Blume–Emery–Griffiths model on the kagome lattice, with J₁, J₂, J₃′, K₁ and D

The infinite kagome lattice consists of the integer points (x, y) with x and y not both even, with metric R² = x² + xy + y². Each site has a spin S = 0 or ±1, and H = Σ J SᵢSⱼ + Σ K Sᵢ²Sⱼ² + Σ D Sᵢ², counting each pair once, with couplings labelled by symmetry class.

class | R² | example | pairs per site
1 | 1 | (1,0) to (0,1) | 2
2 | 3 | (−1,0) to (0,1) | 2
3′ | 4 | (−1,0) to (1,0), no site at its midpoint | 1

Bound the ground-state energy per site, E₀, for (J₁, J₂, J₃′, K₁, D) = (−10, 4, 3, −10, 23), (3, −1, 1, 2, −1), (−8, 3, 4, 5, 1), (−6, 4, −1, −2, 5), (−12, 12, −11, 13, −3), (4, 1, 2, −4, 4) and (4, −2, 2, −1, −1).

With spatial averages Q = ⟨S²⟩, C = ⟨SᵢSⱼ⟩ and X = ⟨Sᵢ²Sⱼ²⟩, the energy per site is E = 2J₁C₁ + 2J₂C₂ + J₃′C₃′ + 2K₁X₁ + DQ. An inequality that holds in every state of a small cluster can be averaged over all the cluster's symmetry images. That makes it a linear constraint on these moments in any configuration, periodic or not. Below, a, b, c, … are the values on a cluster's sites, in order, and brackets give the classes of their pairs. Each step adds a constraint that the last optimum violates, and minimizes E again. The steps were picked from a wider search, with the final certificate known.

For (−10, 4, 3, −10, 23), E = 23Q − 20C₁ + 8C₂ + 3C₃′ − 20X₁. Term by term, E ≥ −51 at the moments (Q, C₁, C₂, C₃′, X₁) = (0, 1, −1, −1, 1).
On the pair a (1,0), b (0,1) [in class 1], the integer N = a−b has ⟨N⟩ = 0 and ⟨N²⟩ = 2Q − 2C₁, so N(N−1) ≥ 0 gives L₁ = Q − C₁ ≥ 0. It was −1 at the last optimum; now linear programming gives E ≥ −31 at (0, 0, −1, −1, 1).
On (−1,0), (1,0) [in class 3′], a² + b² + 2ab ≥ 0 in all 3² states, so L₂ = Q + C₃′ ≥ 0. It was −1; now E ≥ −28 at (0, 0, −1, 0, 1).
On the sites of L₁, a² + b² − 2a²b² ≥ 0 in all 3² states, so L₃ = Q − X₁ ≥ 0. It was −1, but (1, 1, −1, −1, 1) still reaches −28.
On the triangle a (1,0), b (−1,1), c (0,1) [ac, bc in class 1; ab in 2], (2c−a−b)(2c−a−b−1) ≥ 0 gives L₄ = 3Q − 4C₁ + C₂ ≥ 0. It was −2; now E ≥ −18 at (1, 1/2, −1, −1, 1).
On the sites of L₄, a² + b² + 2c² + 2ab − 2ac − 2bc − a²c² − b²c² ≥ 0 in all 3³ states, so L₅ = 2Q − 2C₁ + C₂ − X₁ ≥ 0. It was −1; now E ≥ −12 at (1, 1, 1, −1, 1).
On (−1,0), (1,0), (0,1) [bc in 1; ac in 2; ab in 3′], b² + c² + ab − ac − bc − b²c² ≥ 0 in all 3³ states, so L₆ = 2Q − C₁ − C₂ + C₃′ − X₁ ≥ 0. It was −2; now E ≥ −28/3 at (1, 1/3, −1/3, −1, 1).
The certificate is E + 28/3 = (5/3)L₂ + (28/3)L₅ + (4/3)L₆ + (28/3)(1 − X₁), in which no term is negative. From above, a search of periodic cells suggests S = −1 at (1,0), (0,1), (1,1), (1,2), (1,3), (2,3); otherwise S = +1, with periods (4,0), (0,4) (12-site 2×2 cell). Per cell SᵢSⱼ sums to 8 over 24, −8 over 24 and −12 over 12 pairs, which matches the optimum, so E₀ = −28/3.
Relative to the ordering energy (a uniformly random configuration’s energy minus this one’s), 58/9 + 28/3 = 142/9, the gap went 264%, 137%, 118%, 118%, 55%, 17%, 0, and dropping one constraint reopens it to 55% (L₅) or 17% (L₆). Dropping just L₂ costs nothing. For general couplings the multipliers are (2J₁ + 4J₂ + 3J₃′)/3 on L₂, 2J₁ − J₃′ + D on L₃, (2J₂ − 2J₁)/3 on L₅, (−2J₁ − 4J₂)/3 on L₆ and (2J₂ + 3J₃′ − 2J₁ − 6K₁ − 3D)/3 on (1 − X₁). Varying D alone, the proof holds for 23 ≤ D ≤ 97/3. Above 97/3 the structure is beaten by S = 0 everywhere, with moments (0, 0, 0, 0, 0).

For (3, −1, 1, 2, −1), E = −Q + 6C₁ − 2C₂ + C₃′ + 4X₁. With L₁ to L₆, E ≥ −10 at (1, −1, 1, −1, 0).
On the sites of L₁, ab + a²b² ≥ 0 in all 3² states, so L₇ = C₁ + X₁ ≥ 0. It was −1; now E ≥ −6 at (1, −1, 1, −1, 1).
On (1,0), (0,1), (1,1) [all pairs in class 1], 2a² + 2b² + 2c² + 3ab + 3ac + 3bc − a²b² − a²c² − b²c² ≥ 0 in all 3³ states, so L₈ = 2Q + 3C₁ − X₁ ≥ 0. It was −2; now E ≥ −5 at (1, −1/2, 1, −1, 1/2).
On the sites of L₁, −a² − b² + a²b² ≥ −1 in all 3² states, so L₉ = 1 − 2Q + X₁ ≥ 0. It was −1/2; now E ≥ −11/3 at (2/3, −1/3, 1, −1/3, 1/3).
On (−1,0), (0,1) [in class 2], (b−a)(b−a−1) ≥ 0 gives L₁₀ = Q − C₂ ≥ 0. It was −1/3; now E ≥ −10/3 at (2/3, −1/3, 2/3, −2/3, 1/3).
On the sites of L₆, 2a² + 2ab − 2ac − bc + b²c² ≥ 0 in all 3³ states, so L₁₁ = 2Q − C₁ − 2C₂ + 2C₃′ + X₁ ≥ 0. It was −2/3; now E ≥ −3 at (2/3, −1/3, 2/3, −1/3, 1/3).
The certificate is E + 3 = 2L₇ + (3/2)L₈ + 3L₉ + L₁₀ + (1/2)L₁₁. Take S = −1 where x − y ≡ 0 mod 3; S = +1 for 1; otherwise S = 0 (9-site √3×√3 cell). Per cell SᵢSⱼ sums to −6 over 18, 12 over 18 and −3 over 9 pairs, which matches the optimum, so E₀ = −3.
Relative to the ordering energy, 10/9 + 3 = 37/9, the gap went 170%, 73%, 49%, 16%, 8.1%, 0, and dropping one constraint reopens it to 16% (L₇), 73% (L₈), 36% (L₉), 8.1% (L₁₀) or 8.1% (L₁₁). The simpler choice of S = −1 where 2x + y ≡ 1 mod 4; S = +1 for 3; otherwise S = 0 (6-site cell) has moments (2/3, −1/3, 1/3, −2/3, 1/3), so the certificate's nonzero term is L₁₀ = 1/3, and it lies 1/3 above the lower bound.

For (−8, 3, 4, 5, 1), E = Q − 16C₁ + 6C₂ + 4C₃′ + 10X₁. With L₁ to L₁₁, E ≥ −17/2 at (1/2, 1/4, −1/2, −1/2, 0).
On the sites of L₁, −ab + a²b² ≥ 0 in all 3² states, so L₁₂ = −C₁ + X₁ ≥ 0. It was −1/4; now E ≥ −15/2 at (1/2, 0, −1, −1/2, 0).
On the sites of L₁₀, a² + b² + 2ab ≥ 0 in all 3² states, so L₁₃ = Q + C₂ ≥ 0. It was −1/2; now E ≥ −33/5 at (3/5, 1/5, −3/5, −3/5, 1/5).
On (1,−1), (−1,0), (0,1) [all pairs in class 2], a² + b² + c² + 2ab + 2ac + 2bc ≥ 0 in all 3³ states, so L₁₄ = Q + 2C₂ ≥ 0. It was −3/5; now E ≥ −6 at (2/3, 1/3, −1/3, −2/3, 1/3).
The certificate is E + 6 = 4L₂ + 4L₅ + 6L₉ + 8L₁₂ + L₁₄. Take S = −1 where y ≡ 1 mod 4; S = +1 for 3; otherwise S = 0 (6-site cell). Per cell SᵢSⱼ sums to 4 over 12, −4 over 12 and −4 over 6 pairs, which matches the optimum, so E₀ = −6.
Relative to the ordering energy, 46/9 + 6 = 100/9, the gap went 23%, 14%, 5.4%, 0, and dropping one constraint reopens it to 12% (L₂), 9.8% (L₅), 27% (L₉), 18% (L₁₂) or 5.4% (L₁₄). As C₁ = 1/3 − (4/9)L₅ − (1/3)L₉ − (1/9)L₁₂ + (2/9)L₁₄, any configuration within ε of E₀ has 1/3 − (1/9)ε ≤ C₁ ≤ 1/3 + (2/9)ε.

For (−6, 4, −1, −2, 5), E = 5Q − 12C₁ + 8C₂ − C₃′ − 4X₁. With L₁ to L₁₄, E ≥ −7 at (1, 1/4, −1/2, 1, 1).
On the sites of L₁₄, ab + ac + bc ≥ −1 in all 3³ states, so L₁₅ = 1 + 3C₂ ≥ 0. It was −1/2; now E ≥ −20/3 at (1, 1/3, −1/3, 1, 1).
On the sites of L₆, b² + c² − ab + ac − bc − b²c² ≥ 0 in all 3³ states, so L₁₆ = 2Q − C₁ + C₂ − C₃′ − X₁ ≥ 0. It was −2/3; now E ≥ −6 at (1, 1/3, −1/3, 1/3, 1).
On the regular hexagon a (0,−1), b (1,−1), c (−1,0), d (1,0), e (−1,1), f (0,1) [ab, ac, bd, ce, df, ef in 1; ad, ae, bc, bf, cf, de in 2; af, be, cd in 3′], N = a−b−c+d+e−f has ⟨N⟩ = 0 and ⟨N²⟩ = 6Q − 12C₁ + 12C₂ − 6C₃′, so N(N−1) ≥ 0 gives L₁₇ = Q − 2C₁ + 2C₂ − C₃′ ≥ 0. It was −2/3; now E ≥ −16/3 at (1, 1/3, −1/3, −1/3, 1).
The certificate is E + 16/3 = 5L₅ + L₉ + (1/3)L₁₅ + L₁₇ + 4(1 − Q). Take S = +1 where y ≡ 1 mod 4; otherwise S = −1 (6-site cell). Per cell SᵢSⱼ sums to 4 over 12, −4 over 12 and −2 over 6 pairs, which matches the optimum, so E₀ = −16/3.
Relative to the ordering energy, 14/9 + 16/3 = 62/9, the gap went 24%, 19%, 9.7%, 0, and dropping one constraint reopens it to 32% (L₅), 6.5% (L₉), 2.4% (L₁₅) or 9.7% (L₁₇). For general couplings the multipliers are J₃′ − J₁ on L₅, J₃′ + 2K₁ − J₁ on L₉, (J₁ + 2J₂ + J₃′)/3 on L₁₅, −J₃′ on L₁₇ and −J₃′ − 4K₁ − D on (1 − Q). Varying K₁ alone, the proof holds for −5/2 ≤ K₁ ≤ −1. Above −1 the structure is beaten by S = −1 where y ≡ 1 mod 4; S = +1 for 3; otherwise S = 0 (6-site cell), with moments (2/3, 1/3, −1/3, −2/3, 1/3).

For (−12, 12, −11, 13, −3), E = −3Q − 24C₁ + 24C₂ − 11C₃′ + 26X₁. With L₁ to L₁₇, E ≥ −15/2 at (1/2, 0, −1/4, 0, 0).
On the sites of L₈, −a² − b² − c² + a²b² + a²c² + b²c² ≥ −1 in all 3³ states, so L₁₈ = 1 − 3Q + 3X₁ ≥ 0. It was −1/2; now E ≥ −5 at (1/3, 0, −1/6, 0, 0).
The certificate is E + 5 = 2L₁₂ + L₁₄ + 11L₁₇ + 5L₁₈ + 9X₁. Take S = −1 at (0,1); S = +1 at (1,3); otherwise S = 0, with periods (2,0), (−2,4) (6-site cell). Per cell SᵢSⱼ sums to 0 over 12, −2 over 12 and 0 over 6 pairs, which matches the optimum, so E₀ = −5.
Relative to the ordering energy, 86/9 + 5 = 131/9, the gap went 17%, 0, and dropping one constraint reopens it to 2.3% (L₁₂), 2.3% (L₁₄), 55% (L₁₇) or 17% (L₁₈). The simpler choice of S = −1 at (1,0); S = +1 at (0,1); otherwise S = 0, with periods (2,0), (0,2) (3-site cell) has moments (2/3, −1/3, −1/3, 2/3, 1/3), so the certificate's nonzero terms are L₁₂ = 2/3 and X₁ = 1/3, and it lies 2·(2/3) + 9·(1/3) = 13/3 above the lower bound.

For (4, 1, 2, −4, 4), E = 4Q + 8C₁ + 2C₂ + 2C₃′ − 8X₁. With L₁ to L₁₈, E ≥ −28/3 at (1, −1/3, −1/3, −1, 1).
On the sites of L₆, b² + c² + ab + ac + bc − b²c² ≥ 0 in all 3³ states, so L₁₉ = 2Q + C₁ + C₂ + C₃′ − X₁ ≥ 0. It was −2/3; now E ≥ −8 at (1, −1/3, −1/3, −1/3, 1).
The certificate is E + 8 = 2L₈ + 2L₁₉ + 4(1 − Q) + 4(1 − X₁). Take S = −1 at (3,0), (0,1), (1,1), (3,1), (1,2), (2,3); otherwise S = +1, with periods (4,0), (0,4) (12-site 2×2 cell). Per cell SᵢSⱼ sums to −8 over 24, 8 over 24 and −12 over 12 pairs, and the moments are (1, −1/3, 1/3, −1, 1), so E₀ = −8.
Relative to the ordering energy, −8/9 + 8 = 64/9, the gap went 19%, 0, and dropping one constraint reopens it to 56% (L₈) or 19% (L₁₉). The simpler choice of S = −1 at (0,1), (1,1), (1,3); otherwise S = +1, with periods (2,0), (−2,4) (6-site cell) has moments (1, −1/3, −1/3, 1/3, 1), so the certificate's nonzero term is L₁₉ = 2/3, and it lies 2·(2/3) = 4/3 above the lower bound.

For (4, −2, 2, −1, −1), E = −Q + 8C₁ − 4C₂ + 2C₃′ − 2X₁. With L₁ to L₁₉, E ≥ −31/3 at (1, −1/3, 1, −1/3, 1).
The certificate is E + 31/3 = 2L₆ + (10/3)L₈ + (10/3)L₉ + 5(1 − Q) + 2(1 − C₂). Take S = −1 where x − y ≡ 0 mod 3; otherwise S = +1 (9-site √3×√3 cell). Per cell SᵢSⱼ sums to −6 over 18, 18 over 18 and −3 over 9 pairs, which matches the optimum, so E₀ = −31/3.
Relative to the ordering energy, −14/9 + 31/3 = 79/9, dropping one constraint reopens the gap to 7.6% (L₆), 76% (L₈) or 7.6% (L₉). As C₃′ = −1/3 + L₆ + (1/3)L₈ + (4/3)L₉ − (1 − C₂), any configuration within ε of E₀ has −1/3 − (1/2)ε ≤ C₃′ ≤ −1/3 + (1/2)ε.

The searches whose results were kept took 0.3 s.